Which of P, Q, G, T1 and T2 are needed: the valence electrons of [H₂Al···H···H]⁺ with H1 1.67 Å from Al and 1.17 Å from H5

The reacting complex [H₂Al···H···H]⁺, with H1 1.67 Å from Al and 1.17 Å from H5, in a straight line. Bond lengths in Å: Al–H3, Al–H4 1.55. We keep 6 electrons in 8 localized RHF/6-31G* orbitals, and freeze the other 10. Filled in the mean field: 1 = σ(Al–H1–H5), 2 = σ(Al–H3), 3 = σ(Al–H4). Empty: 4 = p(Al), 5 = σ*(H1–H5), 6 = σ*(H1–Al), 7 = σ*(Al–H3), 8 = σ*(Al–H4).

H = Σ h_pq E_pq + ½ Σ (pq|rs)(E_pq E_rs − δ_qr E_ps), where E_pq = a_p†a_q + b_p†b_q, and a and b annihilate up and down electrons. Our bounds are for this finite model, defined by these rounded integrals, with h_pq = h_qp, (pq|rs) = (qp|rs) = (rs|pq) and all others zero. Repulsion integrals under 15 were replaced by their mean field. All energies are in millihartree.
h11 = −2205, h22 = −2127, h33 = −2127, h44 = −1720, h55 = −1635, h66 = −1658, h77 = −1597, h88 = −1597, h12 = −36, h13 = −36, h15 = −193, h16 = 9, h17 = −20, h18 = −20, h23 = −56, h25 = −7, h26 = 28, h27 = −16, h28 = −51, h35 = −7, h36 = 28, h37 = −51, h38 = −16, h56 = 116, h57 = −2, h58 = −2, h67 = 76, h68 = 76, h78 = −83
(11|11) = 543, (11|22) = 203, (11|33) = 203, (11|44) = 233, (11|55) = 520, (11|66) = 322, (11|77) = 224, (11|88) = 224, (22|22) = 543, (22|33) = 237, (22|44) = 285, (22|55) = 173, (22|66) = 286, (22|77) = 473, (22|88) = 247, (33|33) = 543, (33|44) = 285, (33|55) = 173, (33|66) = 286, (33|77) = 247, (33|88) = 473, (44|44) = 312, (44|55) = 195, (44|66) = 281, (44|77) = 280, (44|88) = 280, (55|55) = 617, (55|66) = 274, (55|77) = 190, (55|88) = 190, (66|66) = 322, (66|77) = 283, (66|88) = 283, (77|77) = 452, (77|88) = 253, (88|88) = 452
(15|15) = 152, (16|16) = 49, (24|24) = 23, (26|26) = 22, (27|27) = 117, (34|34) = 23, (36|36) = 22, (38|38) = 117, (46|46) = 20, (47|47) = 25, (48|48) = 25, (56|56) = 24, (67|67) = 26, (68|68) = 26
(11|15) = 65, (11|16) = 83, (11|17) = −25, (11|18) = −25, (11|25) = 18, (11|26) = −30, (11|27) = 30, (11|35) = 18, (11|36) = −30, (11|38) = 30, (11|56) = 34, (11|57) = −21, (11|58) = −21, (11|67) = −40, (11|68) = −40, (11|78) = −16, (22|15) = 32, (22|16) = −23, (22|17) = 23, (22|25) = −29, (22|27) = −97, (22|28) = −18, (22|36) = 16, (22|37) = 34, (22|38) = 26, (22|68) = 31, (22|78) = 21, (33|15) = 32, (33|16) = −23, (33|18) = 23, (33|26) = 16, (33|27) = 26, (33|28) = 34, (33|35) = −29, (33|37) = −18, (33|38) = −97, (33|67) = 31, (33|78) = 21, (44|15) = 39, (44|16) = −22, (44|27) = 28, (44|38) = 28, (55|15) = −46, (55|16) = 94, (55|17) = −24, (55|18) = −24, (55|25) = 28, (55|26) = −25, (55|27) = 21, (55|35) = 28, (55|36) = −25, (55|38) = 21, (55|57) = −19, (55|58) = −19, (55|67) = −31, (55|68) = −31, (66|15) = 67, (66|27) = 26, (66|38) = 26, (66|56) = 18, (77|15) = 39, (77|16) = −20, (77|17) = 19, (77|25) = −23, (77|27) = −94, (77|37) = 26, (77|38) = 25, (77|68) = 17, (77|78) = 15, (88|15) = 39, (88|16) = −20, (88|18) = 19, (88|27) = 25, (88|28) = 26, (88|35) = −23, (88|38) = −94, (88|67) = 17, (88|78) = 15
(15|56) = 50, (16|56) = 18, (24|47) = 22, (26|67) = 19, (34|48) = 22, (36|68) = 19

We want the energy E of the lowest singlet to within 1.5. In which order should the standard conditions be added, and which make others redundant? The variational 2-RDM (two-electron reduced density matrix) lower bound, or bootstrap, is a semidefinite program. Its unknowns are the one- and two-body moments (expectation values), and it minimizes ⟨H⟩ under conditions that the true state meets. The moments that it finds, the minimizer, need not be those of any state. They can be taken real, and averaged over spin rotations and the changes of orbitals' signs that leave H unchanged. They obey the sum rules ⟨N⟩ = 6, ⟨E_pq N⟩ = 6⟨E_pq⟩ and ⟨S²⟩ = 0, with ⟨b_p†a_q S₊⟩ = 0 since S₊ = Σ a_p†b_p annihilates a singlet. The usual conditions are ⟨O†O⟩ ≥ 0 for every O that removes two electrons (the P condition), adds two (Q) or moves one (G), and each splits into a singlet and a triplet block by the spin of O. We start with P alone. We leave aside doublet T2, which is by far the largest block. At each step we try several further conditions, and keep the cheapest that meets the target, or else the cheapest that gains at least three quarters as much as the best.

For orbital 1, say, α1 = a1†a1, β1 = b1†b1, α1′ = 1 − α1, n1 = E11, m1 = 2 − n1, S1 is its spin, and z1, s1 and d1 project on zero, single and double occupation. A configuration lists the number of electrons in each orbital. The upper bound comes from a truncated configuration-interaction (CI) trial state, here CI with at most two singly occupied orbitals, at −8771.510. Its main configurations, with their weights rounded down, are 22200000 94.0%, 02202000 2.6%, 20200020 1.0%, 22000002 1.0%, 12201000 0.28%, 02201100 0.12%. We build several such states with the help of full CI, which is affordable here, and pick one with a small error. Full CI also guides the search, by showing how much is left to gain. Numbers are computed in floating point unless they are called proved. Proved bounds are rounded outwards. Unproved energies and gains can be off by 1 in their last digit, as we round them so that they add up. Working uses the printed numbers, an expectation value given without working uses the unrounded moments, and a 0 may be a small number rounded.

Step 1. P alone gives −10319.898, which leaves a gap of 1548.388. We show a few of the moments, rounded, in units of 10⁻³. We mostly pick ones that differ a lot from the trial state's, or that a test below depends on.
moment | meaning | trial state | minimizer
m1 | holes in σ(Al–H1–H5) | 64 | −952
z1 | σ(Al–H1–H5) empty | 30 | −1945
m1m2 | holes in σ(Al–H1–H5) times holes in σ(Al–H3) | 2 | 2255
S1·S2 | spin correlation of σ(Al–H1–H5) and σ(Al–H3) | 0 | −1051
S1·S3 | spin correlation of σ(Al–H1–H5) and σ(Al–H4) | 0 | −1051
E32 | an electron from σ(Al–H3) to σ(Al–H4) | 2 | 1421
E62 | an electron from σ(Al–H3) to σ*(H1–Al) | −14 | 331
Against the trial state, the minimizer changes the terms of H that move no electrons by −1087.50. Among the others, it saves most on moving an electron from σ(Al–H3) to σ(Al–H4) (−158.85), then an electron from σ(Al–H3) to σ*(H1–Al) (−79.80), then an electron from σ(Al–H4) to σ*(H1–Al) (−79.80).

To find the numbered tests, we scan thousands of simple inequalities at the minimizer, and pick a few that it breaks, favouring short ones with a large estimated gain.

(1) This tests a diagonal element of Q on σ(Al–H1–H5), with u = a1†b1†.
⟨u†u⟩ = ⟨α1′β1′⟩ = ⟨z1⟩ = −1945, which is impossible. The trial state gives 30.

Erdahl's T1 condition is ⟨O†O + OO†⟩ ≥ 0 for any sum O of products of three annihilators. The three-body terms cancel. T2 is like T1, but for products of a creator followed by two annihilators. Doublet or quartet limits O to that spin.
A condition's cost is its number of Lagrange multipliers: one for an equation or inequality, and r(r + 1)/2 for each spin block with r rows, which makes 6304 for P, Q and G. Its least eigenvalue is that of its matrix at the current minimizer, in the moments' units, with a row for each distinct product of operators. Its gain is the rise in the bound when we add it and solve again.
condition | cost | least eigenvalue | gain
singlet Q | 666 | −1990 | 1327.115
triplet Q | 406 | −498 | 459.798
singlet G | 2080 | −5978 | 1526.289
triplet G | 2080 | −2988 | 1150.693
doublet T1 | 14196 | −1993 | 1542.282
quartet T1 | 1596 | −500 | 461.396
quartet T2 | 25200 | −2990 | 1520.565
We keep singlet Q, and the gap falls to 221.273.

Step 2.
moment | meaning | trial state | minimizer
m2 | holes in σ(Al–H3) | 26 | 442
n5 | electrons in σ*(H1–H5) | 60 | 628
m1n5 | holes in σ(Al–H1–H5) times electrons in σ*(H1–H5) | 116 | 849
E65 | an electron from σ*(H1–H5) to σ*(H1–Al) | −12 | −365
E51E13 | electrons from σ(Al–H1–H5) to σ*(H1–H5) and from σ(Al–H4) to σ(Al–H1–H5) | 0 | 714
With K = n4 + n5 + n6 + n7 + n8 electrons excited, ⟨K(K − 1)⟩/⟨K⟩ would be 1 for double excitations alone. It is 1.03 in the trial state and 1.25 in the minimizer, whose excitations come in larger bunches.

(2) This tests the amplitude for moving an electron from σ(Al–H4) to σ*(H1–H5) with the Q operators u = b1†b5† and v = b1†b3†.
⟨u†u⟩ = ⟨β1′β5′⟩ = ⟨½ m1 − ¼ m1n5 + ⅓ S1·S5⟩ = ½(243) − ¼(849) + ⅓(−108) ≈ −127, which is already impossible
⟨v†v⟩ = ⟨β1′β3′⟩ = ⟨¼ m1m3 + ⅓ S1·S3⟩ = ¼(466) + ⅓(23) ≈ 124
⟨u†v⟩ = ⟨−b5†b3β1′⟩ = ⟨−⅙ E53m1 − ⅙ E51E13⟩ = −⅙(708) − ⅙(714) = −237
For O = 2u + v, ⟨O†O⟩ = 4(−127) + 124 + 4(−237) = −1332, which is impossible. The trial state gives 9.1.

(3) This tests the amplitude for moving an electron from σ(Al–H3) to σ*(H1–Al) with the T1 operators u = a1a5a6, v = a1a2a5 and w = a1a2a6, writing (u,v) for ⟨u†v + vu†⟩.
(u,u) = ⟨α1α5α6 + α1′α5′α6′⟩ = ⟨½ m1 − ¼ m1n5 − ¼ m1n6 + ¼ n5n6 + ⅓ S1·S5 + ⅓ S1·S6 + ⅓ S5·S6⟩ = ½(243) − ¼(849) − ¼(145) + ¼(173) + ⅓(−108) + ⅓(−25) + ⅓(−80) ≈ −155, which is already impossible
(v,v) = ⟨α1α2α5 + α1′α2′α5′⟩ = ⟨½ n5 + ¼ m1m2 − ¼ m1n5 − ¼ m2n5 + ⅓ S1·S2 + ⅓ S1·S5 + ⅓ S2·S5⟩ = ½(628) + ¼(466) − ¼(849) − ¼(184) + ⅓(23) + ⅓(−108) + ⅓(−121) ≈ 104
(w,w) = ⟨α1α2α6 + α1′α2′α6′⟩ = ⟨½ n6 + ¼ m1m2 − ¼ m1n6 − ¼ m2n6 + ⅓ S1·S2 + ⅓ S1·S6 + ⅓ S2·S6⟩ = ½(309) + ¼(466) − ¼(145) − ¼(223) + ⅓(23) + ⅓(−25) + ⅓(−26) ≈ 170
(u,v) = ⟨a6†a2α1′ − a6†a2α5⟩ = ⟨⅙ E62m1 − ⅙ E62n5 + ⅙ E61E12 + ⅙ E52E65⟩ = ⅙(−701) − ⅙(48) + ⅙(−698) + ⅙(43) = −234
(u,w) = ⟨−a5†a2α1′ + a5†a2α6⟩ = ⟨−⅙ E52m1 + ⅙ E52n6 − ⅙ E51E12 − ⅙ E62E56⟩ = −⅙(708) + ⅙(−39) − ⅙(714) − ⅙(0) = −243.5
(v,w) = ⟨a6†a5 − a6†a5α1′ − a6†a5α2′⟩ = ⟨½ E65 − ⅙ E65m1 − ⅙ E65m2 − ⅙ E61E15 − ⅙ E62E25⟩ = ½(−365) − ⅙(−328) − ⅙(−123) − ⅙(−265) − ⅙(−162) ≈ −36
For O = 3u + 2v + w, (O,O) = 9(−155) + 4(104) + 170 + 12(−234) + 6(−243.5) + 4(−36) = −5222, which is impossible. The trial state gives 2.3.

condition | cost | least eigenvalue | gain
triplet Q | 406 | −406 | 156.562
singlet G | 2080 | −1217 | 210.733
triplet G | 2080 | −362 | 147.880
doublet T1 | 14196 | −608 | 215.669
quartet T1 | 1596 | −444 | 194.382
quartet T2 | 25200 | −654 | 217.970
We keep quartet T1, and the gap falls to 26.891.

Step 3.
moment | meaning | trial state | minimizer
d7 | σ*(Al–H3) doubly occupied | 12 | 30
m2 | holes in σ(Al–H3) | 26 | 146
n5 | electrons in σ*(H1–H5) | 60 | 230
m1n5 | holes in σ(Al–H1–H5) times electrons in σ*(H1–H5) | 116 | 302
E61 | an electron from σ(Al–H1–H5) to σ*(H1–Al) | 31 | −42
⟨K(K − 1)⟩/⟨K⟩ is 2.28, against 1.03 in the trial state.

(4) This tests the amplitude for moving a pair from σ*(H1–H5) to σ*(H1–Al) with the T1 operators u = a1a5b5 and v = a1a6b6.
(u,u) = ⟨α1α5β5 + α1′α5′β5′⟩ = ⟨½ m1 + d5 − ½ m1n5⟩ = ½(165) + 35 − ½(302) = −33.5, which is already impossible
(v,v) = ⟨α1α6β6 + α1′α6′β6′⟩ = ⟨½ m1 + d6 − ½ m1n6⟩ = ½(165) + 25 − ½(74) = 70.5
(u,v) = ⟨a6†b6†b5a5⟩ = ⟨½ E65²⟩ = ½(46) = 23
For O = 3u − v, (O,O) = 9(−33.5) + 70.5 − 6(23) = −369, which is impossible. The trial state gives 10.7.

(5) W = S1·S7 − S3·S7 vanishes unless σ*(Al–H3) has an unpaired electron. If only orbital 1 has one too, W ≥ −¾, and if only 3 has, W ≥ −¼. If both have, W is 0 in the quartet and ±½√3 in the doublets. So, rounding down, W ≥ −⅞ s7.
⟨⅞ s7 + S1·S7 − S3·S7⟩ = ⅞(−8) + (−4) − 7 = −18, which is impossible. The trial state gives 0.6.

condition | cost | least eigenvalue | gain
triplet Q | 406 | 0.70 | 0.000
singlet G | 2080 | −99 | 19.282
triplet G | 2080 | −31 | 13.215
doublet T1 | 14196 | −77 | 21.290
quartet T2 | 25200 | −76 | 24.262
The last addition has cut the gain of triplet Q from 156.562 to 0.000. We keep singlet G, and the gap falls to 7.609.

Step 4. The unit is now 10⁻⁴.
moment | meaning | trial state | minimizer
d8 | σ*(Al–H4) doubly occupied | 116 | 161
m1m2 | holes in σ(Al–H1–H5) times holes in σ(Al–H3) | 18 | 396
m1m3 | holes in σ(Al–H1–H5) times holes in σ(Al–H4) | 18 | 396
m2n8 | holes in σ(Al–H3) times electrons in σ*(Al–H4) | 9 | 276
E72² | a pair from σ(Al–H3) to σ*(Al–H3) | −2129 | −2419
Against the trial state, the minimizer changes the terms of H that move no electrons by +23.49. Among the others, it saves most on moving a pair from σ(Al–H3) to σ*(Al–H3) (−3.39), then a pair from σ(Al–H4) to σ*(Al–H4) (−3.39), then a pair from σ(Al–H1–H5) to σ*(H1–Al) (−2.89).
⟨K(K − 1)⟩/⟨K⟩ is 2.51, against 1.03 in the trial state.

(6) This tests the amplitude for moving an electron from σ(Al–H3) to σ*(Al–H4) with the T1 operators u = b2a3a8, v = b2a7a8 and w = a3a8b8.
(u,u) = ⟨β2α3α8 + β2′α3′α8′⟩ = ⟨½ n8 + ¼ m2m3 − ¼ m2n8 − ¼ m3n8 − ⅓ S2·S3 − ⅓ S2·S8 + ⅓ S3·S8⟩ = 3
(v,v) = ⟨β2α7α8 + β2′α7′α8′⟩ = ⟨½ m2 − ¼ m2n7 − ¼ m2n8 + ¼ n7n8 − ⅓ S2·S7 − ⅓ S2·S8 + ⅓ S7·S8⟩ = 53
(w,w) = ⟨α3α8β8 + α3′α8′β8′⟩ = ⟨½ m3 + d8 − ½ m3n8⟩ = 98
(u,v) = ⟨−a7†a3β2′ + a7†a3α8⟩ = ⟨−⅓ E73m2 + ⅙ E73n8 + ⅙ E72E23 − ⅙ E83E78⟩ = −34
(u,w) = ⟨−b8†b2α3′ + b8†b2α8⟩ = ⟨½ E82n8 − ⅓ E82m3 + ⅙ E83E32⟩ = −37
(v,w) = ⟨a3†b8†b2a7⟩ = ⟨⅙ E32E87 + ⅓ E82E37⟩ = 18
For O = 3u + v + w, (O,O) = 9(3) + 53 + 98 + 6(−34) + 6(−37) + 2(18) = −212, which is impossible. The trial state gives 33.

(7) W = 2 S3·S8 − S7·S8 vanishes unless σ*(Al–H4) has an unpaired electron. If only orbital 3 has one too, W ≥ −3/2, and if only 7 has, W ≥ −¼. If both have, W is ¼ in the quartet and −¼ ± ½√7 in the doublets. So, rounding down, W ≥ −(13/8) s8.
⟨(13/8) s8 + 2 S3·S8 − S7·S8⟩ = (13/8)(−38) + 2(−32) − 21 ≈ −147, which is impossible. The trial state gives 10.5.

condition | cost | least eigenvalue | gain
triplet Q | 406 | 22 | 0.000
triplet G | 2080 | −90 | 3.285
doublet T1 | 14196 | −94 | 4.968
quartet T2 | 25200 | −134 | 5.678
We keep doublet T1, and the gap falls to 2.641.

Step 5.
moment | meaning | trial state | minimizer
d4 | p(Al) doubly occupied | 12 | 40
m1m2 | holes in σ(Al–H1–H5) times holes in σ(Al–H3) | 18 | 201
m1m3 | holes in σ(Al–H1–H5) times holes in σ(Al–H4) | 18 | 201
S4·S5 | spin correlation of p(Al) and σ*(H1–H5) | 0 | −6
E65 | an electron from σ*(H1–H5) to σ*(H1–Al) | −120 | −160
⟨K(K − 1)⟩/⟨K⟩ is 1.73, against 1.03 in the trial state.

(8) This tests the spins and occupations of p(Al) and σ*(H1–H5) with the G operators u = b4†a4 and v = b5†a5.
⟨u†u⟩ = ⟨α4β4′⟩ = ⟨½ n4 − d4⟩ = ½(57) − 40 = −11.5, which is already impossible
⟨v†v⟩ = ⟨α5β5′⟩ = ⟨½ n5 − d5⟩ = ½(646) − 284 = 39
⟨u†v⟩ = ⟨−a4†b5†b4a5⟩ = ⟨⅔ S4·S5⟩ = ⅔(−6) = −4
For O = 5u + v, ⟨O†O⟩ = 25(−11.5) + 39 + 10(−4) = −288.5, which is impossible. The trial state gives 24.

(9) The spin of σ*(H1–H5) can couple to p(Al) only while that holds one electron, and S4·S5 is −¾ in a singlet and ¼ in a triplet. So S4·S5 ≥ −¾ s4.
⟨¾ s4 + S4·S5⟩ = ¾(−24) + (−6) = −24, which is impossible. The trial state gives 0.

condition | cost | least eigenvalue | gain
triplet Q | 406 | 16 | 0.000
triplet G | 2080 | −18 | 0.787
quartet T2 | 25200 | −22 | 1.550
We keep quartet T2, and the gap falls to 1.091.

That meets the target. Have later blocks made earlier ones redundant? We try without each, as long as one of P, Q and G stays whole to keep the moments bounded.
without | cost saved | gap
singlet Q | 666 | 1.172
quartet T1 | 1596 | 1.096
singlet G | 2080 | 1.312
doublet T1 | 14196 | 1.931
quartet T2 | 25200 | 2.641
We drop singlet G, the most costly that the target can spare.

without | cost saved | gap
singlet Q | 666 | 1.944
quartet T1 | 1596 | 1.312
doublet T1 | 14196 | 2.629
quartet T2 | 25200 | 5.601
We drop quartet T1.

without | cost saved | gap
singlet Q | 666 | 1.948
doublet T1 | 14196 | 3.303
quartet T2 | 25200 | 5.604
The target needs each of these.

T2′ extends T2 by letting each of its two squares add its own single annihilators, on any of the same orbitals, to O.
We are left with singlet P, triplet P, singlet Q, doublet T1 and quartet T2, which cost 41134 and leave 1.312. For comparison, P, Q and G leave 4.783, and all nine blocks leave 1.054. Adding all of T2′ to those, at a cost of 164856, would leave 0.206.

For the conditions that we kept, the Lagrange multipliers write H as a constant plus terms with nonnegative expectation values (a sum-of-squares certificate, too long to print). Rounding them and the trial state, checking in exact arithmetic and rounding the result outwards proves −8772.823 ≤ E ≤ −8771.510.
Evaluating the certificate in the trial state shows where the remaining gap is, rounded so as to add up: 0.139 in singlet P, 0.002 in triplet P, 0.121 in singlet Q, 0.382 in doublet T1 and 0.668 in quartet T2. Full CI gives −8771.671, so 0.161 of the gap is the trial state's own error.